Rabi model with a Stark term: which of two sectors lies lower

A doublet (σz = ±1, σ₊ = σ₋† = |↑⟩⟨↓|) couples to an untruncated oscillator a. In units of a's quantum,
H = a†a + σz + 0.5σz a†a + 1.5(a + a†)(σ₊ + σ₋).
E₁ is the lowest energy among the states that H connects to |0,↓⟩ (no quanta), and E₂ the same for |0,↑⟩. Enclose E₂ − E₁.

Bounds are rounded outwards (lower ones down, upper ones up), and pivots are rounded down. Gaps come from the printed numbers.

First sector. aσ₊ annihilates |0,↓⟩, and a†σ₊ and a†σ₋ alternately generate |0,↓⟩, |1,↑⟩, |2,↓⟩, |3,↑⟩, |4,↓⟩, …. In this chain d(n) = ⟨n|H|n⟩ and β(n) = ⟨n−1|H|n⟩², counting sites from 0.
|2j,↓⟩: d(2j) = 2j − 1 − 0.5(2j) = j − 1, β(2j) = 2.25(2j).
|2j+1,↑⟩: d(2j+1) = (2j+1) + 1 + 0.5(2j+1) = 3j + 2.5, β(2j+1) = 2.25(2j+1).
Thus d = −1, 2.5, 0, 5.5, 1, 8.5, 2, 11.5, … and β = 0, 2.25, 4.5, 6.75, 9, 11.25, 13.5, 15.75, ….

Second sector. aσ₋ annihilates |0,↑⟩, and a†σ₋ and a†σ₊ alternately generate |0,↑⟩, |1,↓⟩, |2,↑⟩, |3,↓⟩, |4,↑⟩, ….
|2j,↑⟩: d(2j) = 2j + 1 + 0.5(2j) = 3j + 1, β(2j) = 2.25(2j).
|2j+1,↓⟩: d(2j+1) = (2j+1) − 1 − 0.5(2j+1) = j − 0.5, β(2j+1) = 2.25(2j+1).
Thus d = 1, −0.5, 4, 0.5, 7, 1.5, 10, 2.5, … and β = 0, 2.25, 4.5, 6.75, 9, 11.25, 13.5, 15.75, ….

In the second sector, ψ = (64, −162, 127, −200, 108, −134, 58, −62, 23, −22, 7, −6, 2, −1) has Σψ² = 124400 and Σdψ² = 4096 − 13122 + 64516 + 20000 + 81648 + 26934 + 33640 + 9610 + 6877 + 1694 + 784 + 162 + 76 + 5.5 = 236920.5, and the links subtract 2(Σ|ψ(n−1)ψ(n)|√β(n)) ≥ 581389, so ⟨H⟩ ≤ (236920.5 − 581389)/124400 ≤ −2.769. For any weight q > 0, a link can lower the energy by at most qψ(n)² + (β/q)ψ(n−1)², by a completed square. So H ≥ diag R, with R(n) = d(n) − q(n) − β(n+1)/q(n+1) and q(0) = 0. In the first sector, q(2j) = 0.4(2j) and q(2j+1) = 1.2(2j+1) give
R(2j) = j − 1 − 0.4(2j) − 1.875 = 0.2j − 2.875,
R(2j+1) = 3j + 2.5 − 1.2(2j+1) − 5.625 = 0.6j − 4.325.
Beyond site 13, R(n) ≥ R(14) = −1.475 ≥ x = −2.7671, so there the pivots of H − x, eliminated inwards by p(n) = d(n) − x − β(n+1)/p(n+1), are at least q(n). From q(14) = 5.6, rounding down:
p(13): 23.2671 − 31.5/5.6 → 17.6421
p(12): 7.7671 − 29.25/17.6421 → 6.1091
p(11): 20.2671 − 27/6.1091 → 15.8474
p(10): 6.7671 − 24.75/15.8474 → 5.2053
p(9): 17.2671 − 22.5/5.2053 → 12.9445
p(8): 5.7671 − 20.25/12.9445 → 4.2027
p(7): 14.2671 − 18/4.2027 → 9.9841
p(6): 4.7671 − 15.75/9.9841 → 3.1895
p(5): 11.2671 − 13.5/3.1895 → 7.0344
p(4): 3.7671 − 11.25/7.0344 → 2.1678
p(3): 8.2671 − 9/2.1678 → 4.1154
p(2): 2.7671 − 6.75/4.1154 → 1.1269
p(1): 5.2671 − 4.5/1.1269 → 1.2738
p(0): 1.7671 − 2.25/1.2738 → 0.0007
All are positive, so E₁ ≥ −2.7671 > −2.769 ≥ E₂.

Conversely, for E₁, ψ = (90, −106, 200, −126, 175, −83, 96, −38, 38, −13, 12, −4, 3, −1) has Σψ² = 125169 and Σdψ² = −8100 + 28090 + 87318 + 30625 + 58556.5 + 18432 + 16606 + 4332 + 2450.5 + 576 + 280 + 45 + 20.5 = 239231.5, and the links subtract 2(Σ|ψ(n−1)ψ(n)|√β(n)) ≥ 585564, so ⟨H⟩ ≤ (239231.5 − 585564)/125169 ≤ −2.7669. For E₂, q(2j) = 1.25(2j) and q(2j+1) = 0.4(2j+1) give
R(2j) = 3j + 1 − 1.25(2j) − 5.625 = 0.5j − 4.625,
R(2j+1) = j − 0.5 − 0.4(2j+1) − 1.8 = 0.2j − 2.7.
Beyond site 13, R(n) ≥ R(15) = −1.3 ≥ x = −2.7692, and from q(14) = 17.5:
p(13): 8.2692 − 31.5/17.5 → 6.4692
p(12): 21.7692 − 29.25/6.4692 → 17.2477
p(11): 7.2692 − 27/17.2477 → 5.7037
p(10): 18.7692 − 24.75/5.7037 → 14.4299
p(9): 6.2692 − 22.5/14.4299 → 4.7099
p(8): 15.7692 − 20.25/4.7099 → 11.4697
p(7): 5.2692 − 18/11.4697 → 3.6998
p(6): 12.7692 − 15.75/3.6998 → 8.5122
p(5): 4.2692 − 13.5/8.5122 → 2.6832
p(4): 9.7692 − 11.25/2.6832 → 5.5764
p(3): 3.2692 − 9/5.5764 → 1.6552
p(2): 6.7692 − 6.75/1.6552 → 2.6911
p(1): 2.2692 − 4.5/2.6911 → 0.597
p(0): 3.7692 − 2.25/0.597 → 0.0003
Hence 0.0019 ≤ E₁ − E₂ ≤ −2.7669 + 2.7692 = 0.0023.

With more digits, and the two gaps' sum relative to the splitting of about 0.00213:
last site kept | E₁ | E₂ | both gaps/splitting | decided | time
1 | [−3.91, −1.55] | [−4.13, −1.42] | 2380 | no | 6 ms
4 | [−3.13, −2.51] | [−3.13, −2.51] | 582 | no | 6 ms
8 | [−2.772, −2.755] | [−2.777, −2.757] | 17 | no | 6 ms
12 | [−2.76705, −2.76692] | [−2.76919, −2.76905] | 0.13 | yes | 8 ms
17 | [−2.767014874, −2.767014827] | [−2.769142981, −2.769142940] | 4.1e-5 | yes | 7 ms
So −0.002128154 ≤ E₂ − E₁ ≤ −0.002128066 from the last row, against 0.5 without the coupling. Comparing only the upper bounds gives the wrong order when the chains are cut after site 1. The last row's upper states have ⟨a†a⟩ ≈ 3.01 and ⟨σz⟩ ≈ −0.428, against ⟨a†a⟩ ≈ 2.99 and ⟨σz⟩ ≈ −0.423 (uncertified).

With the couplings scaled by λ:
λ | E₂ − E₁
0.25 | [0.391, 0.392]
0.5 | [0.150, 0.151]
0.75 | [0.00774, 0.00775]
1 | [−0.00213, −0.00212]
1.25 | [−0.000275, −0.000274]
1.5 | [−0.0000133, −0.0000132]
2 | [−0.0000000042, −0.0000000030]
Both levels are continuous in λ, so they cross between λ = 0.75 and 1.